Is Seidl's plan optimal for three particles with a Gaussian repulsion?

On a continuous line, the unit cells from x = 0 to 7 have constant densities ρ = A 0.2, B 0.4, C 0.6, D 0.6, E 0.6, F 0.4, G 0.2. Pairs at distance d repel with w = exp(−d²/2.25). V is the least mean repulsion of any plan, a joint distribution of the 3 positions with density ρ.

Bounds on V are rounded outwards (lower ones down, upper ones up), and percentages come from the printed numbers. Numbers after “at least” are rounded down, and those after “within” up, as is the constant κ.

With ∫xρ = 10.5 and ∫x²ρ = 45.00, the mean d² of a pair is at most (45.00 − 110.25/3) = 8.25, which would need a fixed centre of mass. As w is falling and convex in d², V ≥ 0.076.

The running totals of ρ are 0.2, 0.6, 1.2, 1.8, 2.4, 2.8, 3. Seidl's plan puts particles where they reach t, t + 1 and t + 2, for t uniform in (0, 1), moving linearly through
t | positions | repulsion, at the unrounded positions
0 | 0, 2.67, 4.33 | 0.334
0.2 | 1, 3, 4.67 | 0.463
0.4 | 1.5, 3.33, 5 | 0.520
0.6 | 2, 3.67, 5.5 | 0.520
0.8 | 2.33, 4, 6 | 0.463
1 | 2.67, 4.33, 7 | 0.334
Integrating over t gives V ≤ 0.454268. The plan would be optimal if w were convex in d, but w is concave below d ≈ 1.06. The tangent at d = 1.69 stays under w down to 0, and using it on that stretch makes w convex and gives V ≥ 0.454182. The two differ because neighbours come within 1.67.

A plan on cell centres becomes a continuous one, with the same distances, when all particles slide together across their cells. This one gives V ≤ 0.535:
probability | cells | d | repulsion, rounded
0.2 | ACE | 2, 4, 2 | 0.169 + 0.001 + 0.169 = 0.339
0.2 | BDE | 2, 3, 1 | 0.169 + 0.018 + 0.641 = 0.828
0.2 | BDF | 2, 4, 2 | 0.169 + 0.001 + 0.169 = 0.339
0.2 | CDF | 1, 3, 2 | 0.641 + 0.018 + 0.169 = 0.828
0.2 | CEG | 2, 4, 2 | 0.169 + 0.001 + 0.169 = 0.339

For a lower bound, take any plan and round each coordinate up or down at random, independently and without bias, to a mesh of spacing h. That adds a variance of h²/6 on average, so if w″ ≤ κ the repulsion rises by at most κh²/6 for each pair, or κh²/2 in all. Here w″ peaks at d² = 3.375, and κ = 0.397 suffices. Whatever the plan, each cell's weight goes equally to its ends, giving node occupations m. So for any potential u on the nodes, the rounded plan costs at least the mesh bound, Σmu + min(repulsion − Σu), minimized over all their configurations. For h = 1, with an optimal u rounded:
x = 0, 1, 2, 3, 4, 5, 6, 7: m = 0.1, 0.3, 0.5, 0.6, 0.6, 0.5, 0.3, 0.1; u = 0, 0.151, 0.641, 1.114, 1.114, 0.641, 0.151, 0
Rounded down, Σmu is 2.0684 and the minimum is −1.5677, with particles at 0, 3 and 4.

Finer meshes, with upper bounds from sliding plans across cells of side h (the best of which stands for V in gap/V), give
h | nodes | mesh bound | κh²/2, rounded up | V ≥ | V ≤ | gap/V | time
1 | 8 | 0.500 | 0.199 | 0.301 | 0.535 | 52% | <0.01 s
1/2 | 15 | 0.467 | 0.050 | 0.417 | 0.479 | 14% | <0.01 s
1/4 | 29 | 0.4575 | 0.0125 | 0.4450 | 0.4601 | 3.3% | 0.01 s
1/8 | 57 | 0.4551 | 0.0032 | 0.4519 | 0.4558 | 0.86% | 0.03 s
1/16 | 113 | 0.45447 | 0.00078 | 0.45369 | 0.45464 | 0.21% | 0.1 s
1/32 | 225 | 0.454320 | 0.000194 | 0.454126 | 0.454362 | 0.052% | 0.8 s

The best of these bounds are 0.454182 ≤ V ≤ 0.454268, so Seidl's plan is within 0.019%, but not proved optimal. Changing the range in w = exp(−d²/s), and taking the better of the mesh h = 1/16 and the bounds from Seidl's plan:
s | V ≥ | V ≤ | Seidl's plan | which is
1 | 0.08137 | 0.08138 | 0.08138 | optimal, as the tangent at d = 1.13 leaves w unchanged at all its distances
6.25 | 1.2450 | 1.2456 | 1.2596 | too high by at least 1.1%
20.25 | 2.1170 | 2.1174 | 2.1835 | too high by at least 3.1%